Charge transfer with three strictly correlated electrons on 11 sites of a triangular lattice

A finite lattice model has three electrons, at most one per site. Along two unit vectors at 60°, the sites are A (1,0), B (2,0), C (3,0), D (4,0), E (0,1), F (1,1), G (2,1), H (3,1), J (1,2), K (2,2), L (3,2):

   A B C D
  E F G H
     J K L

The softened Coulomb pair energy 120/√(r² + 2) is rounded to w = 69, 54, 49, 40, 36, 32, 31 at squared distances r² = 1, 3, 4, 7, 9, 12, 13. For 0 ≤ x ≤ 0.5 the mean occupations are ρ = A 0.3, B 0.3, C 0.5 − x, D 0.3, E 0.2, F 0.2, G 0.4, H 0.3, J x, K 0.3, L 0.2. A plan is a mixture of configurations (lists of occupied sites) with these means, and V(x) is the least mean repulsion of any plan.

The pair energies are
   B  C  D  E  F  G  H  J  K  L
A 69 49 36 69 69 54 40 49 40 32
B    69 49 54 69 69 54 54 49 40
C       69 40 54 69 69 49 54 49
D          31 40 54 69 40 49 54
E             69 49 36 54 40 31
F                69 49 69 54 40
G                   69 69 69 54
H                      54 69 69
J                         69 49
K                            69

Lower bounds. For a potential u on the sites, let c be the least of repulsion minus summed u over the 165 configurations. Averaging over a plan gives V(x) ≥ c + Σ u_i ρ_i(x), a line of slope u_J − u_C. Each u below is optimal at the stated x, and a configuration that attains c is in brackets.
1. At x = 0, u = (10, 38, 39, 15, 0, 26, 47, 34, 18, 22, 6) has c = 143 − 71 = 72 (ACK) and Σuρ = 80.4 − 21x, so V ≥ 152.4 − 21x.
2. At x = 0.5, u = (10, 29, 19, 0, 5, 34, 44, 19, 29, 24, 0) has c = 163 − 78 = 85 (AGK) and Σuρ = 59.5 + 10x, so V ≥ 144.5 + 10x.
3. Lines 1 and 2 cross at x ≈ 0.25, where u = (10, 33, 27, 8, 0, 29, 43, 27, 19, 23, 4) has c = 143 − 60 = 83 (ACK) and Σuρ = 67.6 − 8x, so V ≥ 150.6 − 8x.
4. Lines 1 and 3 cross at x ≈ 0.14, where u = (9, 37, 36, 12, 0, 28, 47, 32, 18, 23, 4) has c = 143 − 68 = 75 (ACK) and Σuρ = 77.1 − 18x, so V ≥ 152.1 − 18x.
5. Lines 2 and 3 cross at x ≈ 0.34, where u = (12, 31, 22, 3, 3, 31, 42, 22, 23, 23, 0) has c = 143 − 57 = 86 (ACK) and Σuρ = 61.9 + x, so V ≥ 147.9 + x.
6. Lines 2 and 5 cross at x ≈ 0.38, where u = (9, 28, 19, 0, 3, 31, 42, 19, 26, 23, 0) has c = 163 − 74 = 89 (AGK) and Σuρ = 56.8 + 7x, so V ≥ 145.8 + 7x.
7. Lines 2 and 6 cross at x ≈ 0.43, where u = (6, 25, 19, 0, 0, 29, 43, 19, 27, 23, 0) has c = 163 − 72 = 91 (AGK) and Σuρ = 54.4 + 8x, so V ≥ 145.4 + 8x.

Upper bounds. At both ends, and wherever the highest line changes, a plan attains it:
x = 0: 0.2 AGH + 0.2 BDK + 0.2 CFL + 0.1 ACK + 0.1 BDG + 0.1 CEG + 0.1 CEH costs 0.2·163 + 0.2·147 + 0.2·143 + 0.1·143 + 0.1·172 + 0.1·158 + 0.1·145 = 152.4.
Lines 1 and 4, x = 0.3/3 = 0.1: 0.2 AGH + 0.2 BDK + 0.2 CFL + 0.1 ACK + 0.1 BHJ + 0.1 CEG + 0.1 DEG costs 0.2·163 + 0.2·147 + 0.2·143 + 0.1·143 + 0.1·162 + 0.1·158 + 0.1·134 = 150.3.
Lines 4 and 3, x = 1.5/10 = 0.15: 0.2 DEG + 0.15 ACK + 0.15 AGH + 0.15 BHJ + 0.15 CFL + 0.1 BDK + 0.05 BGL + 0.05 CFK costs 0.2·134 + 0.15·143 + 0.15·163 + 0.15·162 + 0.15·143 + 0.1·147 + 0.05·163 + 0.05·162 = 149.4.
Lines 3 and 5, x = 2.7/9 = 0.3: 0.3 BHJ + 0.2 AGL + 0.2 DEG + 0.1 ACK + 0.1 CFK + 0.1 DFK costs 0.3·162 + 0.2·140 + 0.2·134 + 0.1·143 + 0.1·162 + 0.1·143 = 148.2.
Lines 5 and 6, x = 2.1/6 = 0.35: 0.25 BHJ + 0.2 AGL + 0.15 DEG + 0.1 CFK + 0.1 DFK + 0.05 AGK + 0.05 AHJ + 0.05 BDJ + 0.05 CEK costs 0.25·162 + 0.2·140 + 0.15·134 + 0.1·162 + 0.1·143 + 0.05·163 + 0.05·143 + 0.05·143 + 0.05·134 = 148.25.
Lines 6 and 7, x = 0.4: 0.2 BHJ + 0.1 AGK + 0.1 AGL + 0.1 AHJ + 0.1 BDJ + 0.1 CFK + 0.1 DEG + 0.1 DFK + 0.1 EGL costs 0.2·162 + 0.1·163 + 0.1·140 + 0.1·143 + 0.1·143 + 0.1·162 + 0.1·134 + 0.1·143 + 0.1·134 = 148.6.
Lines 7 and 2, x = 0.9/2 = 0.45: 0.2 EGL + 0.15 AGK + 0.15 AHJ + 0.15 BDJ + 0.15 BHJ + 0.1 DFK + 0.05 CFK + 0.05 DFG costs 0.2·134 + 0.15·163 + 0.15·143 + 0.15·143 + 0.15·162 + 0.1·143 + 0.05·162 + 0.05·163 = 149.
x = 0.5: 0.2 AHJ + 0.2 BDJ + 0.1 AGK + 0.1 BHJ + 0.1 DFK + 0.1 EGK + 0.1 EGL + 0.1 FGL costs 0.2·143 + 0.2·143 + 0.1·163 + 0.1·162 + 0.1·143 + 0.1·158 + 0.1·134 + 0.1·163 = 149.5.
Mixing neighbouring plans attains it in between, so V is exact throughout. Its greatest sag below its end-to-end chord is 2.46, and relative to that the largest gap was 62% with 2 lines, 14% with 3 or 4, 6.8% with 5 and 1.4% with 6.

At a kink two potentials are optimal, so their difference stops a combination of counts n from fluctuating:
x | slope | in every optimal plan
0.1 | −21 → −18 | 2n(F) + n(K) − n(AB) − 2n(HL) − 3n(CD) = −3
0.15 | −18 → −8 | 5n(AFJ) + 4n(EKL) − n(H) − 5n(C) = 4
0.3 | −8 → 1 | 9n(J) + 8n(E) + 7n(AF) + 5n(K) + 4n(G) + 3n(B) + n(L) = 12, and also n(GJK) = 1
0.35 | 1 → 7 | 2n(J) + n(EFGKL) = 2
0.4 | 7 → 8 | n(GJ) − 2n(F) − 3n(ABE) = −2, and also n(FGJ) = 1
0.45 | 8 → 10 | 5n(EF) + 4n(AB) + 2n(J) + n(GK) = 6
For any bias b between −18 and −8, V(x) − bx is least at x = 0.15.